Classical spins with Kitaev terms on the kagome lattice, with J₁, K₁ and J₃

The infinite kagome lattice consists of the integer points (x, y) with x and y not both even, with metric R² = x² + xy + y². Each site has a classical unit vector S in three dimensions, and each pair of class 1 has the energy J₁ S·S′ + K₁ S_γS′_γ and each pair of class 3 has the energy J₃ S·S′. For the separation (x, y) from S to S′, n is the shortest integer vector along (x + y, −x, −y), and γ is the axis on which n vanishes.

class | R² | example | pairs per site
1 | 1 | (1,0) to (0,1) | 2
3 | 4 | (0,1) to (2,1), a site at its midpoint | 2

Bound the ground-state energy per site, E₀, for (J₁, K₁, J₃) = (−1, 2, 1), (−4, −3, 1), (−5, −5, −1) and (5, 1, 1).

Decimal bounds are rounded outwards (lower ones down, upper ones up). Gaps come from the printed bounds.

The Luttinger–Tisza method relaxes |S| = 1 on every site to ⟨|S|²⟩ = 1 on average. The energy is then a quadratic form in Fourier modes, so E₀ ≥ min λ(k), where λ is the lowest eigenvalue of Λ = ½ Σ M e^(ik·r), summed over the separations r from one sublattice to another, with M the matrix of a bond S·MS′. Here k·r = ux + vy, and the sublattices are those of (0,1), (1,0) and (1,1). The nonzero upper entries are
Λ(1x,1x) = Λ(1y,1y) = Λ(1z,1z) = J₃(cos 2u + cos(2u−2v))
Λ(1x,2x) = J₁ cos(u−v) + K₁ cos(u−v)
Λ(1x,3x) = Λ(1y,3y) = J₁ cos u
Λ(1y,2y) = Λ(1z,2z) = J₁ cos(u−v)
Λ(1z,3z) = J₁ cos u + K₁ cos u
Λ(2x,2x) = Λ(2y,2y) = Λ(2z,2z) = J₃(cos(2u−2v) + cos 2v)
Λ(2x,3x) = Λ(2z,3z) = J₁ cos v
Λ(2y,3y) = J₁ cos v + K₁ cos v
Λ(3x,3x) = Λ(3y,3y) = Λ(3z,3z) = J₃(cos 2u + cos 2v)

Symmetric points of the zone, with some exact eigenvalues, are:
k₁ = (0°, 0°): 2J₃ − J₁ − K₁ (×3), and six more
k₂ = (90°, 0°): −2J₃ (×3), −J₁ − K₁, −J₁ (×2), J₁ (×2), J₁ + K₁
k₃ = (−60°, 60°): (J₁ + K₁ − 2J₃)/2 (×3), and six more

For (−1, 2, 1), the largest singular value of M is 1 in class 1 and 1 in class 3, so term by term E₀ ≥ −2·1 − 2·1 = −4.
In floating point, λ = 1, −2, −2 at the symmetric points. The least found is −2, at k₂ and k₃. A grid of N steps along each reciprocal period misses at most B(2π/N)²/8, where B sums bounds on Λ's second derivatives in those phases. With B = 5, the grids N = 8, 64, 8192 (refined only where needed, in interval arithmetic) each have the least λ = −2, and so prove E₀ ≥ −2.39, −2.0061, −2.0001, in 0.4 s.
Noncoplanar spins with periods (2,2), (−2,4), pointing along [−1,0,−1] at (1,0); [0,1,−1] at (0,1); [−1,1,0] at (1,1); [1,1,0] at (3,0); [−1,0,1] at (2,1); [0,−1,1] at (1,2); [1,−1,0] at (0,3); [0,−1,−1] at (3,1); [1,0,1] at (1,3), have energies per site, coupling by coupling, of (−1/3, −2/3, −1) and E = −2. So −2.0001 ≤ E₀ ≤ −2. Relative to the size of the upper bound, the gaps were 100% (terms) and 0.0050% (Luttinger–Tisza, all from the grid and rounding).

For (−4, −3, 1), the largest singular value of M is 7 in class 1 and 1 in class 3, so term by term E₀ ≥ −2·7 − 2·1 = −16.
Here λ = −8.1521, −7, −9/2 at the symmetric points. The least found is −8.1541, at k = (13.9°, 0°). With B = 19/2, the grids N = 8, 64, 8192 have the least λ = −8.1521, −8.1541, −8.15407, and so prove E₀ ≥ −8.89, −8.166, −8.1541, in 1 s.
Noncoplanar spins with periods (2,0), (0,2), pointing along [1235,−1235,973] at (1,0); [1235,−973,1235] at (0,1); [973,−1235,1235] at (1,1), have energies (−7.86262, −2.28945, 2) and E ≤ −8.1520. So −8.1541 ≤ E₀ ≤ −8.1520. The gaps were 96% (terms) and 0.026% (Luttinger–Tisza).

For (−5, −5, −1), the largest singular value of M is 10 in class 1 and 1 in class 3, so term by term E₀ ≥ −2·10 − 2·1 = −22.
Here λ = −15.6603, −10, −4 at the symmetric points. The least found is −15.6603, at k₁. With B = 23/2, the grids N = 8, 64, 8192 each have the least λ = −15.66025, and so prove E₀ ≥ −16.55, −15.675, −15.6603.
Noncoplanar spins with periods (2,0), (0,2), pointing along [1256,−1256,919] at (1,0); [1256,−919,1256] at (0,1); [919,−1256,1256] at (1,1), have energies (−9.71605, −3.94420, −2) and E ≤ −15.6602. So −15.6603 ≤ E₀ ≤ −15.6602. The gaps were 40% (terms) and 0.00064% (Luttinger–Tisza, all from the grid and rounding).

For (5, 1, 1), the largest singular value of M is 6 in class 1 and 1 in class 3, so term by term E₀ ≥ −2·6 − 2·1 = −14.
Here λ = −4, −6, −6.3406 at the symmetric points. The least found is −6.4172, at k = (113.8°, 47.6°). With B = 19/2, the grids N = 8, 64, 8192 have the least λ = −6.4142, −6.4156, −6.4172, and so prove E₀ ≥ −7.15, −6.4271, −6.4173, in 0.3 s. The eigenvector there would need |S|² = (0.72, 1.14, 1.14) on the sublattices.
Coplanar spins at azimuth k·r + φ on the site at r (one φ for each sublattice), with k = (121.8°, 58.2°), φ = (0°, 180°, 0°), all at polar angle 90° (as whenever none is given), turning right-handedly about (1,0,0) and averaged over a common phase, have energies (−4.99516, −0.35130, −0.99591) and E ≤ −6.3423. So −6.4173 ≤ E₀ ≤ −6.3423. The gaps were 121% (terms) and 1.2% (Luttinger–Tisza).